The magnetization curve of a spin-(1, ½, ½) Heisenberg strip with three sites, three squares and ten hexagons per cell

Each cell n ∈ ℤ has spins aₙ, bₙ and cₙ of lengths 1, ½ and ½ (ħ = 1), and

H = H₀ − h Sᶻ_total, with H₀ = Σₙ [aₙ·bₙ + aₙ·aₙ₊₁ + bₙ·bₙ₊₁ + bₙ·cₙ₊₁ + cₙ·cₙ₊₁ + cₙ·aₙ₊₂].

Bound M, the ground state's Sᶻ per cell, for h ≥ 0.

Bounds on energies, M and h are rounded outwards (lower ones down, upper ones up). Widths come from the printed bounds.

Let e(h) be the ground-state energy per cell. At h = 4, the translates of

K = a₂·b₂ + a₂·a₃ + b₁·b₂ + b₁·c₂ + c₁·c₂ + c₁·a₃ − 2 aᶻ₂ − 2 aᶻ₃ − 1.75 bᶻ₁ − 2.25 bᶻ₂ − 2.25 cᶻ₁ − 1.75 cᶻ₂

add up to H. The lowest sectors of K begin at −5.811 for total Sᶻ = 1 (30 states), −6.24205 for 2 (17), −6.111 for 3 (6) and −5.25 for 4 (1). So e(4) ≥ −6.243.

Below, L ≤ e comes in the same way from clusters of up to ten spins, with optimized weights. These are separate certificates, which are not printed, and L(4) = −5.994 improves on the bound from K. A matrix-product state with ⟨H₀⟩ ≤ ε and magnetization m (both rounded safely) gives e ≤ U = ε − hm, rounded up. Reversing all spins shows that M ≥ 0 for h > 0. A ground state at h is a trial state at h′, so (h′ − h)M ≤ U(h) − L(h′), and the best h′ on each side gives the last column. A cluster certificate proves M = 2 for h > 5.619.

h | ε | m | U | L | proved M
0 | −3.4494 | 0 | −3.4494 | −3.672 | within ±0.36
0.5 | −3.4187 | 0.1149 | −3.4761 | −3.707 | 0 to 0.50
1 | −3.307 | 0.2628 | −3.5698 | −3.808 | 0 to 0.66
1.5 | −3.107 | 0.4226 | −3.7409 | −3.987 | 0.04 to 0.80
2 | −2.8161 | 0.5887 | −3.9935 | −4.22 | 0.19 to 0.95
2.5 | −2.4305 | 0.76 | −4.3305 | −4.55 | 0.34 to 1.11
3 | −1.9452 | 0.9363 | −4.7541 | −4.934 | 0.53 to 1.24
3.5 | −1.354 | 1.1182 | −5.2677 | −5.438 | 0.71 to 1.41
4 | −0.6523 | 1.3053 | −5.8735 | −5.994 | 0.93 to 1.58
4.5 | 0.1532 | 1.4948 | −6.5734 | −6.677 | 1.15 to 1.72
5 | 1.0454 | 1.6826 | −7.3676 | −7.448 | 1.38 to 1.85
5.5 | 2.1308 | 1.8889 | −8.2581 | −8.288 | 1.62 to 1.99
6 | 2.75 | 2 | −9.25 | −9.25 | 2

The trial magnetization rises at every step of this grid until it saturates.

At h = 3, the rows 2 and 4 give (−4.22 + 4.7541)/1 ≤ M ≤ (−4.7541 + 5.994)/1. That interval depends on the cluster (a run of sites in the order a₁, b₁, c₁, a₂, …) as follows. The row b₁…a₃ beats the −6.243 of K on the same cluster, because K has simple weights in place of the optimal ones.

best of up to three clusters of each length, by the sum of both L | L(2) | L(4) | M(3) | width, as a part of saturation | time
b₁…a₃ | −4.792 | −6.241 | 0 to 1.49 | 75% | 0.07 s
a₁…a₃ | −4.517 | −6.123 | 0.23 to 1.37 | 57% | 0.2 s
c₁…a₄ | −4.371 | −6.054 | 0.38 to 1.30 | 46% | 0.5 s
b₁…a₄ | −4.249 | −6.022 | 0.50 to 1.27 | 39% | 1 s
first table (up to 10 spins) | −4.22 | −5.994 | 0.53 to 1.24 | 36% | 4 s

The rounded table can't prove an exactly flat plateau, but it limits how wide one can be. A state of magnetization M has ⟨H₀⟩ ≥ L + hM for every row of the first table. To be a ground state it must lie at or below every trial energy, which is possible only between the fields listed here for chosen values of M.

M | ⟨H₀⟩ ≥ | lowest h | highest h
0 | −3.672 | 0 | (−3.107 + 3.672)/0.4226 ≤ 1.34
1 | −1.934 | (−1.934 + 2.8161)/(1 − 0.5887) ≥ 2.14 | (−0.6523 + 1.934)/(1.3053 − 1) ≤ 4.20